Moments of a positive wave function for a sextic potential in two dimensions

(a) A particle in two dimensions has H = −∇² + V with V = r⁶ + 4r⁴ + 2r² (ħ²/2m = 1). E₀ is its lowest energy. Enclose E₀ by the method of Handy and Bessis, with no trial state.
(b) As in (a), with V = 4r⁶ + 8r⁴ + 2r².

Bounds are rounded outwards (lower ones down, upper ones up). Gaps and percentages come from the rounded numbers as printed.

(a) The ground state has no node, so work among radial states. Here ∇²ψ = ψ″ + ψ′/r, with weight r.

The lowest eigenfunction ψ is positive, so μₙ = (r²ⁿ e^(−r⁴/4 − r²), ψ) are moments of a positive measure; set μ₀ = 1. Moving H onto the test function gives Eμₙ = (H(r²ⁿ e^(−r⁴/4 − r²)), ψ), which fixes each next moment.

Eμ₀ = 4μ₀ + 2μ₁ gives μ₁ = (E − 4)/2. Now μ₁ ≥ 0, that is E ≥ 4.

Eμ₁ = −4μ₀ + 12μ₁ + 6μ₂ gives μ₂ = (E² − 16E + 56)/12. By Cauchy–Schwarz, μ₀μ₂ − μ₁² ≥ 0, that is −E² + 4E + 4 ≥ 0. Its real zeros are near −0.828 and 4.8284. It is negative for E ≥ 4.83, so E₀ < 4.83.

Eμ₂ = −16μ₁ + 20μ₂ + 10μ₃ gives μ₃ = (E³ − 36E² + 472E − 1504)/120. By Cauchy–Schwarz, μ₁μ₃ − μ₂² ≥ 0, that is −E⁴ + 20E³ + 4E² − 608E + 1184 ≥ 0. Its real zeros are near −5.71, 2.37, 4.69039 and 18.6. It is negative on [4, 4.69], so E₀ > 4.69.

Eμ₃ = −36μ₂ + 28μ₃ + 14μ₄ gives μ₄ = (E⁴ − 64E³ + 1840E² − 20480E + 62272)/1680. By Cauchy–Schwarz, μ₂μ₄ − μ₃² ≥ 0, that is −E⁶ + 52E⁵ − 540E⁴ − 4288E³ + 73728E² − 388864E + 801024 ≥ 0. Its real zeros are near −11.4, 4.719692, 17.8 and 34.0. It is negative on [4.7197, 4.83], so E₀ < 4.7197.

So 4.6900 ≤ E₀ ≤ 4.7197, a gap of 0.63% of the zero-point energy. Numerically (uncertified) E₀ ≈ 4.71329. On the same scale the lower bounds 4.0000 and 4.6900 miss it by 15% and 0.49%, and the upper bounds 4.8300 and 4.7197 by 2.5% and 0.14%.

(b) The lowest eigenfunction ψ is positive, so μₙ = (r²ⁿ e^(−r⁴/2 − r²), ψ) are moments of a positive measure; set μ₀ = 1. Moving H onto the test function gives Eμₙ = (H(r²ⁿ e^(−r⁴/2 − r²)), ψ), which fixes each next moment.

Eμ₀ = 4μ₀ + 6μ₁ gives μ₁ = (E − 4)/6. Now μ₁ ≥ 0, that is E ≥ 4.

Eμ₁ = −4μ₀ + 12μ₁ + 14μ₂ gives μ₂ = (E² − 16E + 72)/84. By Cauchy–Schwarz, μ₀μ₂ − μ₁² ≥ 0, that is −E² + 2E + 26 ≥ 0. Its real zeros are near −4.20 and 6.1962. It is negative for E ≥ 6.2, so E₀ < 6.2.

Eμ₂ = −16μ₁ + 20μ₂ + 22μ₃ gives μ₃ = (E³ − 36E² + 616E − 2336)/1848. By Cauchy–Schwarz, μ₁μ₃ − μ₂² ≥ 0, that is −E⁴ + 18E³ + 230E² − 2064E + 2096 ≥ 0. Its real zeros are near −13.0, 1.19, 5.6474 and 24.1. It is negative on [4, 5.64], so E₀ > 5.64.

Eμ₃ = −36μ₂ + 28μ₃ + 30μ₄ gives μ₄ = (E⁴ − 64E³ + 2416E² − 32256E + 122432)/55440. By Cauchy–Schwarz, μ₂μ₄ − μ₃² ≥ 0, that is −E⁶ + 50E⁵ + 178E⁴ − 23840E³ + 180640E² − 981376E + 3778176 ≥ 0. Its real zeros are near −22.8, 5.80330, 21.8 and 43.4. It is negative on [5.804, 6.2], so E₀ < 5.804.

So 5.640 ≤ E₀ ≤ 5.804, a gap of 2.8% of the zero-point energy. Numerically (uncertified) E₀ ≈ 5.7596. On the same scale the lower bounds 4.000 and 5.640 miss it by 31% and 2.1%, and the upper bounds 6.200 and 5.804 by 7.6% and 0.77%.